Do 5dσ and 5gπ cross in CaH²⁰⁺?

An electron in ℝ³ has H = −½Δ − 20/r_A − 1/r_B in atomic units, with A and B fixed R apart. In ξ = (r_A+r_B)/R and η = (r_B−r_A)/R, the level 5dσ has axial angular momentum m = 0, 2 nodes in ξ and 2 nodes in η, and 5gπ has m = 1, no node in ξ and 3 nodes in η (the names are those of the united atom). Are their energies E(R) ever equal?

Bounds are rounded outwards (lower ones down, upper ones up). The column "apart by at least" and the percentage come from the printed bounds.

5dσ starts from charge 21's 5d as −441/50 − (168/125)R². 3sσ, 4pσ and 5dσ never cross, so at large R they end at −200/9 (n = 3 on A), −25/2 (n = 4 on A) and −8 (n = 5 on A), 5dσ with parabolic numbers n₁ = 2, n₂ = 2. There it is about −8 − 1/R.
5gπ starts from charge 21's 5g as −441/50 − 0.1731R². 2pπ, 3dπ, 4fπ and 5gπ never cross, so at large R they end at −50 (n = 2 on A), −200/9 (n = 3 on A), −25/2 (n = 4 on A) and −8 (n = 5 on A), 5gπ with parabolic numbers n₁ = 0, n₂ = 3. There it is about −8 − 1/R − 9/(8R²).
These series put 5dσ lower at small R and 5gπ lower at large R.

With E = −2p²/R², 2r_Ar_B(H−E) is the sum of X = −∂(ξ²−1)∂ + m²/(ξ²−1) + p²(ξ²−1) − 21Rξ on ξ > 1 and Y = −∂(1−η²)∂ + m²/(1−η²) + p²(1−η²) − 19Rη on |η| < 1. 5dσ pairs X's third eigenvalue α with Y's third β, and 5gπ the lowest with the fourth. As α + β grows with p and vanishes at the level, a level is above a trial energy exactly when its α + β > 0 there. On Laguerre and Legendre series, X and Y are diagonal plus a sum of squares. Dropping the squares beyond a cut gives exact floors under α and β, and zeroing the coefficients beyond it gives ceilings.
At R = 0.5 and p = 1.055, 5dσ has α ≤ −8.49 and β ≤ 8.41, so α + β ≤ −0.08; 5gπ has α ≥ −20.98 and β ≥ 21.07, so α + β ≥ 0.09. So 5dσ < −2(1.055/0.5)² < 5gπ.
At R = 0.8 and p = 1.68, 5dσ has α ≥ −10.06 and β ≥ 10.12, so α + β ≥ 0.06; 5gπ has α ≤ −22.96 and β ≤ 22.72, so α + β ≤ −0.24. So 5gπ < −2(1.68/0.8)² < 5dσ.
Hence they cross between 0.5 and 0.8. At 0.8, cuts at N Laguerre and L Legendre terms give:
N | L | 5gπ | 5dσ | apart by at least | time
4 | 5 | [−10.2, −8.5] | [−9.6, −8.3] | overlap | 7 ms
4 | 7 | [−8.97, −8.92] | [−8.84, −8.69] | 0.08 | 6 ms
5 | 9 | [−8.927, −8.926] | [−8.787, −8.786] | 0.139 | 7 ms

Bisecting [0.5, 0.8], with cuts that enclose each level to 1/30 of their difference before rounding:
R | 5dσ | 5gπ | lower | N, L (each the larger of the two levels')
0.6 | [−8.909, −8.908] | [−8.883, −8.882] | 5dσ | 5, 8
0.7 | [−8.846, −8.844] | [−8.905, −8.903] | 5gπ | 5, 8
0.65 | [−8.877, −8.876] | [−8.894, −8.892] | 5gπ | 5, 8
0.62 | [−8.8956, −8.8953] | [−8.8867, −8.8866] | 5dσ | 5, 9
0.64 | [−8.8825, −8.8824] | [−8.8909, −8.8907] | 5gπ | 5, 9
0.63 | [−8.88892, −8.88890] | [−8.88870, −8.88869] | 5dσ | 5, 10
0.635 | [−8.8857, −8.8856] | [−8.8898, −8.8897] | 5gπ | 5, 9
0.632 | [−8.8877, −8.8876] | [−8.8892, −8.8891] | 5gπ | 5, 9
A crossing lies in [0.63, 0.632], a range of 0.32%. The product RE falls as R grows, by the virial theorem, so the energy there is between 0.632×(−8.8877)/0.63 ≥ −8.916 and 0.63×(−8.8889)/0.632 ≤ −8.860, using long cuts for 5dσ's floor at 0.632 and its ceiling at 0.63.

There, uncertified, 5dσ has kinetic energy 8.48, ⟨ξ⟩ = 2.45 and ⟨η⟩ = −0.13 in its eigenfunctions of X and Y, and 5gπ has 9.02, 3.38 and −0.13, so the slopes differ by 0.54/0.630 ≈ 0.86.

Since RE falls, on a stretch [x, y] the difference 5dσ − 5gπ is at least (y × 5dσ's floor at y − x × 5gπ's ceiling at x)/y:
on [1.442, 1.5], (1.442×8.96 − 1.5×8.54)/1.5 ≥ 0.0735;
on [1.387, 1.442], (1.387×8.97 − 1.442×8.55)/1.442 ≥ 0.0778;
on [1.336, 1.387], (1.336×8.98 − 1.387×8.57)/1.387 ≥ 0.0798;
on [1.288, 1.336], (1.288×8.98 − 1.336×8.58)/1.336 ≥ 0.0773;
on [1.243, 1.288], (1.243×8.98 − 1.288×8.6)/1.288 ≥ 0.0662;
on [1.201, 1.243], (1.201×8.98 − 1.243×8.61)/1.243 ≥ 0.0665;
on [1.162, 1.201], (1.162×8.98 − 1.201×8.62)/1.201 ≥ 0.0683;
on [0.8, 0.81], (0.8×8.92 − 0.81×8.79)/0.81 ≥ 0.0198.
With 17 more such stretches, not shown, that excludes a crossing from 0.8 to 1.5.